Bounds on an excitation energy: the out-of-plane π electrons of propynal with its C2–C3 bond stretched to 1.60 Å

Propynal (C₃H₂O, SMILES C#CC=O, with its heavy atoms numbered from the left), with its C2–C3 bond stretched from 1.43 to 1.60 Å. Bond lengths in Å: C1–C2, C3–O 1.20. We keep 4 electrons in 4 localized RHF/6-31G orbitals, and freeze the other 24. Filled in the mean field: 1 = π(C3–O), 2 = π(C1–C2). Empty: 3 = π*(C3–O), 4 = π*(C1–C2).
H = Σ h_pq E_pq + ½ Σ (pq|rs) (E_pq E_rs − δ_qr E_ps), where E_pq = a†_p↑ a_q↑ + a†_p↓ a_q↓. It is defined by these rounded integrals, in millihartree, with h_pq = h_qp and (pq|rs) = (qp|rs) = (rs|pq). Any others are small, and are set to zero.
h11 = −1514, h22 = −1298, h33 = −1150, h44 = −927, h12 = −40, h13 = 32, h14 = −9, h23 = −20, h24 = 89, h34 = 64
(11|11) = 568, (11|22) = 199, (11|33) = 528, (11|44) = 199, (22|22) = 467, (22|33) = 228, (22|44) = 480, (33|33) = 557, (33|44) = 228, (44|44) = 518
(12|12) = 4, (13|13) = 166, (14|14) = 5, (23|23) = 12, (24|24) = 138, (34|34) = 5
(11|12) = 9, (11|13) = −93, (11|14) = 32, (11|23) = 37, (11|24) = −39, (11|34) = −7, (22|12) = −10, (22|13) = 33, (22|14) = −18, (22|23) = −37, (22|24) = −10, (22|34) = 15, (33|12) = 18, (33|13) = −3, (33|14) = 27, (33|23) = 41, (33|24) = −50, (33|34) = 2, (44|12) = −11, (44|13) = 32, (44|14) = −21, (44|23) = −39, (44|24) = 4, (44|34) = 14
(12|13) = 16, (12|14) = 1, (12|23) = 5, (12|24) = −12, (12|34) = 2, (13|14) = −12, (13|23) = 4, (13|24) = −11, (13|34) = 15, (14|23) = 5, (14|24) = −9, (23|24) = −1, (23|34) = −3, (24|34) = −19

How far is the second singlet level above the first, and what is that state made of? Answer with proved bounds. The answer is for this Hamiltonian, not the real molecule. The exact low levels and their states were computed first, by diagonalization. No proof relies on them, but they were used to pose the problem, and help to choose where to start, which bounds to try or keep and when to stop. A ket such as |2ud0⟩ is the normalized, spin-adapted configuration with those occupations n1, n2, …, where u and d are single electrons that raise and lower the running spin by ½ (Condon–Shortley phases, creators in orbital order). Numbers are shown rounded, so 0.00 need not be exactly zero, and bounds are rounded outwards. Any number whose inputs aren't all shown comes from unrounded values, and a list of the lowest or largest may stop within a tie.

Setting up
E₁ ≤ E₂ ≤ … are the levels of H on the 20 singlet configurations of 4 electrons.
Measure energies from ⟨2200|H|2200⟩ = 2h11 + 2h22 + (11|11) + (22|22) + 4(11|22) − 2(12|12) = −2·1514 − 2·1298 + 568 + 467 + 4·199 − 2·4 = −3801. The mean field of |2200⟩, F_pq = h_pq + Σ_r n_r [(pq|rr) − ½(pr|rq)], has F11 = −552, F22 = −437, F33 = 184, F44 = 288, F12 = −41 and F34 = 93, with the rest at most 1 in size.
The lowest diagonal energies:
  |2200⟩ at 0
  ⟨2ud0|H|2ud0⟩ = F33 − F22 − (22|33) + 2(23|23) = 184 + 437 − 228 + 2·12 = 417 (π(C1–C2) → π*(C3–O))
  ⟨2u0d|H|2u0d⟩ = F44 − F22 − (22|44) + 2(24|24) = 288 + 437 − 480 + 2·138 = 521 (π(C1–C2) → π*(C1–C2))

A lower bound on E₃
Onsager's argument, a short sum of squares and the bootstrap with a penalty were tried first, without success. Bounds on E₃, E₄, E₅ and E₆ were sought with six model spaces from a greedy search, and the one below was picked for a wide gap, favouring fewer states to follow. Gershgorin's theorem, with positive weights w, comes from a square (w_g c_f ± w_f c_g)² in the amplitudes of each two coupled configurations. Outside a chosen model space, it puts H above the diagonal matrix G_f = H_ff − R_f/w_f, with R_f = Σ |H_fg| w_g over the others outside. If the model space has m configurations, then by min-max level m + 1 is at least the lowest row G_f.
Take |2200⟩, |udud⟩, |2ud0⟩, |u2d0⟩, |2u0d⟩, |u20d⟩ and |2002⟩ as the model space. To reach a target t, start at w = 1 and keep raising each weight to the first whole number above R_f/(H_ff − t).
Take the target t = 620, the best for the fold below of ten that were tried, each raised by bisection as far as limited weights allow. Two rows fall short, needing 193/160 = 1.2 for |20ud⟩ and 398/197 = 2.0 for |0220⟩. The weights settle at 3 for |0220⟩; 2 for |20ud⟩, |ud20⟩, |uudd⟩ and |02ud⟩; 1 elsewhere. For example:
  |20ud⟩: 780 − (90.5 to |2020⟩ + 32 to |u02d⟩ + 106 to 8 others)/2 = 666
  |0220⟩: 817 − (137·2 to |02ud⟩ + 138 to |0022⟩ + 167 to 7 others)/3 = 624
Let i and j run over a model space, and on the span of the other configurations let H be at least a diagonal matrix with entries b_f > e. Completing the square in their amplitudes folds them into the effective Hamiltonian M_ij = H_ij − Σ_f H_if H_fj/(b_f − e) (Löwdin's partitioning). As H − e has no more negative eigenvalues than M − e, and M falls as e rises, level k is at least the lesser of e and M's k-th eigenvalue.
Fold into |2200⟩, |udud⟩, |2ud0⟩, |u2d0⟩, |2u0d⟩, |u20d⟩ and |2002⟩, with b_f = G_f and e = 350. This e is a round value near the best one, which was found numerically. The largest terms:
  |20ud⟩: couplings −1.4, −30, −43, 12, −20, −5, 107; H_ff = 780, b_f − e = 316
  |uudd⟩: couplings 28, 249, 21, 8.6, −4.9, −49, 19; H_ff = 925.5, b_f − e = 409
  |ud02⟩: couplings 13, 131, 0, 19, −8, −42, −62; H_ff = 1071, b_f − e = 379
  |0220⟩: couplings 166, 15, −23, 127, 0, 21, 0; H_ff = 817, b_f − e = 274
  |02ud⟩: couplings −17, −57, −1, 9, −16, 125, 0; H_ff = 1094, b_f − e = 396
  |0u2d⟩: couplings 0, −70, 12, −27, 166, −4, 0; H_ff = 1346, b_f − e = 460
  |0022⟩: couplings 0, 6, 0, 0, 0, 0, 166; H_ff = 1624, b_f − e = 516
Then:
  M11 = 0 − 166²/274 − 28²/409 − 17²/396 − … = −104
  M22 = 622.5 − 249²/409 − 131²/379 − 114²/323 − … = 352
  M33 = 417 − 112²/721 − 43²/316 − 41²/323 − … = 384
  M44 = 540 − 127²/274 − 138²/601 − 27²/460 − … = 445
  M14 = 0 − 166·127/274 − 13·19/379 − 28·8.6/409 + … = −78
M's lower triangle:
  |2200⟩: −104
  |udud⟩: −25, 351.8
  |2ud0⟩: 12, −75.6, 384
  |u2d0⟩: −78, −12.5, 41, 445
  |2u0d⟩: −0.4, 34, 72, −6, 457
  |u20d⟩: −4, 137, 11, 66, 38.4, 592
  |2002⟩: 139, 28, −13, −3, 25, 14, 688
Its lowest eigenvalues are −140, 237, 351, 464 and 506. So E₃ ≥ 350.

Trial states for E₁ and E₂
The eigenvalues θ₁ ≤ θ₂ ≤ … of H in a trial space of selected configurations (Ritz values) bound the levels from above. Their unit vectors φ_k, with the largest coefficient positive, have residuals r_k = (H − θ_k)φ_k outside that space. Select |2200⟩, |udud⟩, |2ud0⟩, |u2d0⟩, |2u0d⟩, |u20d⟩ and |2002⟩, and follow two states. Their matrix's lower triangle:
  |2200⟩: 0
  |udud⟩: 6, 622.5
  |2ud0⟩: 1.4, −50, 417
  |u2d0⟩: 0, 11, 31, 540
  |2u0d⟩: 0, 4.2, 76, −24, 521
  |u20d⟩: −1.4, 78, 8, 76, 34, 651
  |2002⟩: 138, 15, −27, 0, 20, 17, 791
Then θ = (−23.56, 357.6) and |r|² = (29400, 24200). Here φ₁ = 0.99|2200⟩ − 0.17|2002⟩ − 0.02|2ud0⟩ + 0.01|2u0d⟩ + …; φ₂ = 0.85|2ud0⟩ − 0.45|2u0d⟩ − 0.23|u2d0⟩ + 0.16|udud⟩ + …. Lehmann's bound is Temple's for m states at once. If level m + 1 is at least β > θ_m, then levels 1 to m are at least the eigenvalues, in order, of the matrix L_kl = θ_k δ_kl − r_k·r_l/√((β − θ_k)(β − θ_l)). With β = 350, which isn't above θ₂, there's no bound yet.
Large residuals:
  |2020⟩: H_ff = 1378, r₁ = 9.2, r₂ = 0.85·112 + 0.45·4.2 + 0.23·7.1 + 0.028·12 + … = 99
  |20ud⟩: H_ff = 780, r₁ = −19, r₂ = −0.85·43 + 0.45·20 + 0.057·107 − 0.16·30 + … = −29
  |ud20⟩: H_ff = 783, r₁ = −7.2, r₂ = 0.85·41 + 0.16·114 + 0.45·15 − 0.23·11 + … = 57
  |uudd⟩: H_ff = 925.5, r₁ = 22, r₂ = 0.16·249 + 0.85·21 + 0.45·4.9 − 0.043·49 + … = 57
  |ud02⟩: H_ff = 1071, r₁ = 0.986·13 + 0.17·62 − 0.0074·131 − 0.0069·42 + … = 22, r₂ = 15
  |0220⟩: H_ff = 817, r₁ = 0.986·166 + 0.016·23 + 0.0069·21 − 0.0074·15 + … = 164, r₂ = −40
  |0u2d⟩: H_ff = 1346, r₁ = 1.6, r₂ = −0.45·166 − 0.16·70 + 0.85·12 + 0.23·27 + … = −69
Add all but |20ud⟩ and |ud02⟩, the best five of these for the windows on E₁ and E₂. Then θ = (−56.0, 321.5) and |r|² = (5580, 5040). With β = 350, L11 = −55.96 − 5580/406 = −69.7, L22 = 321.5003 − 5041/28.5 = 144.6 and L12 = −1750/√(406·28.5) = −16.3. Its eigenvalues give E₁ ≥ −71.0 and E₂ ≥ 145. From here, aim for a window of at most 5 on E₂ − E₁.
Large residuals:
  |20ud⟩: H_ff = 780, r₁ = −17, r₂ = −42
  |ud02⟩: H_ff = 1071, r₁ = 23, r₂ = 49
  |02ud⟩: H_ff = 1094, r₁ = −42, r₂ = −19
  |0022⟩: H_ff = 1624, r₁ = −53, r₂ = 14
This step's goal is to bring the window on E₂ below 2.3. Steps of up to five configurations, from a longer list, were tried, but the best of each size falls short of that, so settle for a smaller one. Add |20ud⟩, |ud02⟩ and |02ud⟩, the best three of these for the windows on E₁ and E₂. Then θ = (−58.5, 312.1) and |r|² = (3260, 665). With β = 350, L11 = −58.5 − 3260/408.5 = −66.5, L22 = 312.12 − 665.5/37.88 = 294.55 and L12 = 273/√(408.5·37.88) = 2.2. Its eigenvalues give E₁ ≥ −66.6 and E₂ ≥ 294.5. Choosing by |r₁| gives θ = (−60.0, 316.3), |r|² = (772, 2490), E₁ ≥ −62.1, E₂ ≥ 242.7.
Large residuals:
  |u02d⟩: H_ff = 1162, r₁ = 5.4, r₂ = −8.0
  |u0d2⟩: H_ff = 1339, r₁ = 5.9, r₂ = −5.5
  |0202⟩: H_ff = 1980, r₁ = 11, r₂ = 22
  |0022⟩: H_ff = 1624, r₁ = −54, r₂ = 8.0
This step's goal is to bring the window on E₂ below 2.3. Steps of fewer configurations were tried first, but the best of each size falls short of that. Add |u02d⟩, |0202⟩ and |0022⟩, the best three of these for the windows on E₁ and E₂. Then θ = (−60.43, 311.66) and |r|² = (287, 65.3). With β = 350, L11 = −60.428 − 287/410 = −61.13, L22 = 311.66 − 65.3/38.3 = 309.955 and L12 = 131/√(410·38.3) = 1.0. Its eigenvalues give E₁ ≥ −61.14 and E₂ ≥ 309.95.

Result
E₂ lies in [309.95, 311.66] and E₁ lies in [−61.14, −60.42]. So the excitation energy, E₂ − E₁, is between 309.95 + 60.42 = 370.37 and 311.66 + 61.14 = 372.8, or in [10.078, 10.145] eV. Diagonalization gives E₂ − E₁ = 372.21 (computed).

The state of E₂
Here φ₁ = 0.96|2200⟩ − 0.20|0220⟩ − 0.17|2002⟩ + 0.04|u2d0⟩ + …; φ₂ = 0.74|2ud0⟩ + 0.46|udud⟩ − 0.32|2u0d⟩ − 0.21|uudd⟩ + …. As E₁ ≤ −60.42 and E₃ ≥ 350, every other level is at least 38.3 from θ₂. The part of φ₂ on those levels is then at most |r| over that distance, so φ₂ is within arcsin(8.08/38.3) = 0.22 radians of the true state. Angles obey the triangle inequality, so in the true state these configurations have the weights:
  |2ud0⟩: cos²(arccos 0.741 ± 0.22), in [0.33, 0.76]
  |udud⟩: cos²(arccos 0.459 ± 0.22), in [0.06, 0.42]
  |2u0d⟩: cos²(arccos 0.321 ± 0.22), in [0.01, 0.28]

A second case: the out-of-plane π electrons of propynal with its C1–C2 bond stretched to 1.40 Å

Propynal (C₃H₂O, SMILES C#CC=O, with its heavy atoms numbered from the left), with its C1–C2 bond stretched from 1.20 to 1.40 Å. Bond lengths in Å: C3–O 1.20. We keep 4 electrons in 4 localized RHF/6-31G* orbitals, and freeze the other 24. Filled in the mean field: 1 = π(C3–O), 2 = π(C1–C2). Empty: 3 = π*(C3–O), 4 = π*(C1–C2).
Now H has these integrals:
h11 = −1545, h22 = −1275, h33 = −1149, h44 = −961, h12 = −72, h13 = 30, h14 = −26, h23 = −37, h24 = 117, h34 = 75
(11|11) = 582, (11|22) = 219, (11|33) = 516, (11|44) = 205, (22|22) = 435, (22|33) = 263, (22|44) = 444, (33|33) = 547, (33|44) = 239, (44|44) = 495
(12|12) = 9, (13|13) = 149, (14|14) = 11, (23|23) = 26, (24|24) = 132, (34|34) = 12
(11|12) = 19, (11|13) = −96, (11|14) = 50, (11|23) = 49, (11|24) = −43, (11|34) = −20, (22|12) = −10, (22|13) = 38, (22|14) = −21, (22|23) = −43, (22|24) = −27, (22|34) = 28, (33|12) = 32, (33|13) = 4, (33|14) = 35, (33|23) = 55, (33|24) = −62, (33|34) = −4, (44|12) = −19, (44|13) = 29, (44|14) = −30, (44|23) = −48, (44|24) = 23, (44|34) = 22
(12|13) = 19, (12|14) = 3, (12|23) = 12, (12|24) = −18, (12|34) = 1, (13|14) = −21, (13|23) = 8, (13|24) = −11, (13|34) = 21, (14|23) = 8, (14|24) = −16, (14|34) = −3, (23|24) = 2, (23|34) = −9, (24|34) = −25

How far is the second singlet level above the first, and what is that state made of? Answer with proved bounds. Again the exact levels and states were used to pose the problem, and help to choose where to start, which bounds to try or keep and when to stop.

Setting up
E₁ ≤ E₂ ≤ … are the levels of H on the 20 singlet configurations of 4 electrons.
Measure energies from ⟨2200|H|2200⟩ = 2h11 + 2h22 + (11|11) + (22|22) + 4(11|22) − 2(12|12) = −2·1545 − 2·1275 + 582 + 435 + 4·219 − 2·9 = −3765. The mean field of |2200⟩ has F11 = −534, F22 = −411, F33 = 234, F44 = 194, F12 = −63 and F34 = 110, with the rest at most 2 in size.
The lowest diagonal energies:
  |2200⟩ at 0
  ⟨2u0d|H|2u0d⟩ = F44 − F22 − (22|44) + 2(24|24) = 194 + 411 − 444 + 2·132 = 425 (π(C1–C2) → π*(C1–C2))
  ⟨2ud0|H|2ud0⟩ = F33 − F22 − (22|33) + 2(23|23) = 234 + 411 − 263 + 2·26 = 434 (π(C1–C2) → π*(C3–O))
  |u20d⟩ at 545, |u2d0⟩ at 550

A lower bound on E₄
The bootstrap with a penalty was tried first, without success. Bounds on E₃, E₄, E₅ and E₆ were sought with six model spaces from a greedy search, and the one below was picked for a wide gap, favouring fewer states to follow.
Take |2200⟩, |udud⟩, |2u0d⟩, |u2d0⟩, |2ud0⟩, |u20d⟩ and |2002⟩ as the model space.
Take the target t = 570, the best for the fold below of ten that were tried, each raised by bisection as far as limited weights allow. Five rows fall short, the worst needing 223/110 = 2.0 for |20ud⟩, 482/329 = 1.5 for |0220⟩ and 429/331 = 1.3 for |ud02⟩. The weights settle at 8 for |20ud⟩; 7 for |0220⟩; 6 for |uudd⟩, |ud02⟩ and |02ud⟩; 5 for |ud20⟩; 2 to 4 for 7 more. For example:
  |20ud⟩: 680 − (29·6 to |uudd⟩ + 74·2 to |2020⟩ + 492 to 8 others)/8 = 578
  |0220⟩: 899 − (176.8·6 to |02ud⟩ + 132·3 to |0022⟩ + 737 to 7 others)/7 = 586
Fold into |2200⟩, |udud⟩, |2u0d⟩, |u2d0⟩, |2ud0⟩, |u20d⟩ and |2002⟩, with b_f = G_f and e = 350. This e is a round value near the best one, which was found numerically. The largest terms:
  |20ud⟩: couplings 2.8, −51, −31, 18, −43, −12, 110; H_ff = 680, b_f − e = 228
  |uudd⟩: couplings 33, 211, −4.9, 7.3, 21, −66, 19; H_ff = 859, b_f − e = 220
  |ud02⟩: couplings 23, 162, −9, 25, 3, −64, −106; H_ff = 901, b_f − e = 272
  |0220⟩: couplings 149, 13, 0, 139, −27, 30, 0; H_ff = 899, b_f − e = 236
  |02ud⟩: couplings −30, −92, −19, 6, −3, 120, 0; H_ff = 1047, b_f − e = 242
  |0u2d⟩: couplings 0, −84, 149, −30, 21, −8, 0; H_ff = 1320, b_f − e = 391
  |0022⟩: couplings 0, 3, 0, 0, 0, 0, 149; H_ff = 1519, b_f − e = 277
Then:
  M11 = 0 − 149²/236 − 33²/220 − 30²/242 − … = −108
  M22 = 583 − 211²/220 − 162²/272 − 125²/246 − … = 116
  M33 = 425 − 149²/391 − 31²/228 − 30²/313 − … = 355
  M44 = 550 − 139²/236 − 132²/313 − 30²/391 − … = 404
  M26 = 100 + 211·66/220 + 92·120/242 + 162·64/272 + … = 231
M's lower triangle:
  |2200⟩: −108
  |udud⟩: −54.4, 115.6
  |2u0d⟩: 1, 45, 355
  |u2d0⟩: −91, −5, 4, 404
  |2ud0⟩: 3, −111, 84, 65, 345
  |u20d⟩: 16.6, 231.4, 54, 73, 20, 391
  |2002⟩: 135, 66, 81, 2, −19, 15, 445
Its lowest eigenvalues are −185, −22, 237, 353 and 460. So E₄ ≥ 350.

Trial states for E₁ and E₂
Select |2200⟩, |udud⟩, |2u0d⟩, |u2d0⟩, |2ud0⟩, |u20d⟩ and |2002⟩, and follow three states. Their matrix's lower triangle:
  |2200⟩: 0
  |udud⟩: 3, 583
  |2u0d⟩: 1.4, 18.4, 425
  |u2d0⟩: −2.8, 21, −23, 550
  |2ud0⟩: −1.4, −67, 86, 47, 434
  |u20d⟩: 0, 100.4, 50, 88, 15, 545
  |2002⟩: 132, 13, 72, 0, −35.4, 25, 628
Then θ = (−27.2, 302.9, 412.5) and |r|² = (27000, 28900, 74500). Here φ₁ = 0.98|2200⟩ − 0.20|2002⟩ + 0.03|2u0d⟩ − 0.02|2ud0⟩ + …; φ₂ = 0.67|2u0d⟩ − 0.65|2ud0⟩ + 0.23|u2d0⟩ − 0.18|udud⟩ + …; φ₃ = 0.71|u20d⟩ − 0.48|udud⟩ − 0.34|2ud0⟩ − 0.31|u2d0⟩ + …. With β = 350, which isn't above θ₃, there's no bound yet.
Large residuals:
  |2020⟩: H_ff = 1272, r₁ = 20, r₂ = −0.65·137 − 0.67·13 − 0.23·17 − 0.17·12 + … = −105, r₃ = −35
  |ud20⟩: H_ff = 805, r₁ = −13, r₂ = −64, r₃ = −0.48·125 − 0.34·48 + 0.71·9 + 0.26·21 + … = −69
  |uudd⟩: H_ff = 859, r₁ = 26, r₂ = −52, r₃ = −0.48·211 − 0.71·66 − 0.34·21 − 0.31·7.3 + … = −157
  |ud02⟩: H_ff = 901, r₁ = 42, r₂ = −7.9, r₃ = −0.48·162 − 0.71·64 − 0.31·25 + 0.26·9 + … = −127
  |0220⟩: H_ff = 899, r₁ = 0.979·149 + 0.0070·139 + 0.020·27 + 0.0065·30 + … = 147, r₂ = 34, r₃ = −20
  |02ud⟩: H_ff = 1047, r₁ = −28, r₂ = −2.0, r₃ = 0.71·120 + 0.48·92 + 0.26·19 − 0.31·6 + … = 133
  |0202⟩: H_ff = 1735, r₁ = 8.1, r₂ = 5.2, r₃ = −0.71·113 + 0.48·6 + 0.31·4.2 + 0.26·4.2 + … = −75
  |0u2d⟩: H_ff = 1320, r₁ = 4.6, r₂ = 0.67·149 + 0.18·84 − 0.65·21 − 0.23·30 + … = 95, r₃ = −1.2
Add all but |ud20⟩ and |0u2d⟩, the best six of these for the windows on E₁ and E₂. Then θ = (−58.3, 262.8, 295.9) and |r|² = (3780, 11800, 8730). With β = 350, L11 = −58.26 − 3780/408 = −67.5, L22 = 262.8 − 11800/87.2 = 127, L33 = 295.9 − 8730/54.1 = 135, L12 = 486/√(408·87.2) = 2.6, L13 = −3300/√(408·54.1) = −22 and L23 = 1690/√(87.2·54.1) = 24.6. Its eigenvalues give E₁ ≥ −70.1, E₂ ≥ 107 and E₃ ≥ 156. From here, aim for a window of at most 10 on E₂ − E₁.
Large residuals:
  |20ud⟩: H_ff = 680, r₁ = −19, r₂ = −24, r₃ = −2.2
  |ud20⟩: H_ff = 805, r₁ = −3.2, r₂ = 87, r₃ = −8.4
  |u02d⟩: H_ff = 1073, r₁ = 3.5, r₂ = −45, r₃ = −29
  |u0d2⟩: H_ff = 1174, r₁ = 9.8, r₂ = 13, r₃ = 25
  |0u2d⟩: H_ff = 1320, r₁ = 13, r₂ = −34, r₃ = 76
  |0022⟩: H_ff = 1519, r₁ = −54, r₂ = −1.2, r₃ = −38
This step's goal is to bring the window on E₂ below 4.6. Steps of fewer configurations were tried first, but the best of each size falls short of that. Add all but |u0d2⟩ and |0022⟩, the best four of these for the windows on E₁ and E₂. Then θ = (−58.90, 243.24, 288.90) and |r|² = (3260, 192, 2070). With β = 350, L11 = −58.90 − 3260/409 = −66.9, L22 = 243.238 − 191.6/106.76 = 241.443, L33 = 288.896 − 2072/61.1 = 254.98, L12 = 419/√(409·106.76) = 2.0, L13 = −2303/√(409·61.1) = −14.6 and L23 = 78.0/√(106.76·61.1) = 0.97. Its eigenvalues give E₁ ≥ −67.6, E₂ ≥ 241.40 and E₃ ≥ 255.6. Choosing by |r₃| gives θ = (−60.54, 258.74, 286.77), |r|² = (637, 7950, 75.9), E₁ ≥ −62.10, E₂ ≥ 171.2.
Large residuals:
  |u0d2⟩: H_ff = 1174, r₁ = 11, r₂ = 0.56, r₃ = 20
  |0ud2⟩: H_ff = 1425, r₁ = −15, r₂ = 13, r₃ = 6.4
  |0022⟩: H_ff = 1519, r₁ = −54, r₂ = 4.3, r₃ = −40
Add |0022⟩, the best one of these for the windows on E₁ and E₂. Then θ = (−60.82, 243.22, 287.50) and |r|² = (548, 181, 645). With β = 350, L11 = −60.8199 − 548.5/410.8 = −62.155, L22 = 243.222 − 180.6/107 = 241.53, L33 = 287.50 − 645/62.5 = 277.2, L12 = 234/√(410.8·107) = 1.1, L13 = −336/√(410.8·62.5) = −2.1 and L23 = −44.55/√(107·62.5) = −0.545. Its eigenvalues give E₁ ≥ −62.18, E₂ ≥ 241.52 and E₃ ≥ 277.2. Instead, |u0d2⟩ gives θ = (−59.00, 243.24, 288.37), |r|² = (3270, 191, 1980), E₁ ≥ −67.69, E₂ ≥ 241.39; |0ud2⟩ gives θ = (−59.05, 243.08004, 288.86), |r|² = (3130, 28.9, 2000), E₁ ≥ −67.42, E₂ ≥ 242.46.

Result
The states that were shown but not kept give E₂ ≥ 242.46, E₂ ≤ 243.09 and E₁ ≥ −62.1.
E₂ lies in [242.46, 243.09] and E₁ lies in [−62.1, −60.81]. So the excitation energy, E₂ − E₁, is between 242.46 + 60.81 = 303.27 and 243.09 + 62.1 = 305.19, or in [8.252, 8.305] eV. Diagonalization gives E₂ − E₁ = 304.29 (computed).

The state of E₂
Here φ₁ = 0.95|2200⟩ − 0.21|2002⟩ − 0.17|0220⟩ + 0.06|02ud⟩ + …; φ₂ = 0.60|udud⟩ + 0.51|2ud0⟩ − 0.35|u20d⟩ − 0.28|2u0d⟩ + …; φ₃ = 0.60|2u0d⟩ − 0.45|u20d⟩ − 0.39|2ud0⟩ + 0.31|u2d0⟩ + …. As E₁ ≤ −60.81 and E₃ ≥ 277, every other level is at least 33.7 from θ₂. The part of φ₂ on those levels is then at most |r| over that distance, so φ₂ is within arcsin(13.4/33.78) = 0.41 radians of the true state. Angles obey the triangle inequality, so in the true state these configurations have the weights:
  |udud⟩: cos²(arccos 0.599 ± 0.41), in [0.05, 0.76]
  |2ud0⟩: cos²(arccos 0.514 ± 0.41), in [0.01, 0.67]
  |u20d⟩: cos²(arccos 0.351 ± 0.41), in [0.00, 0.49]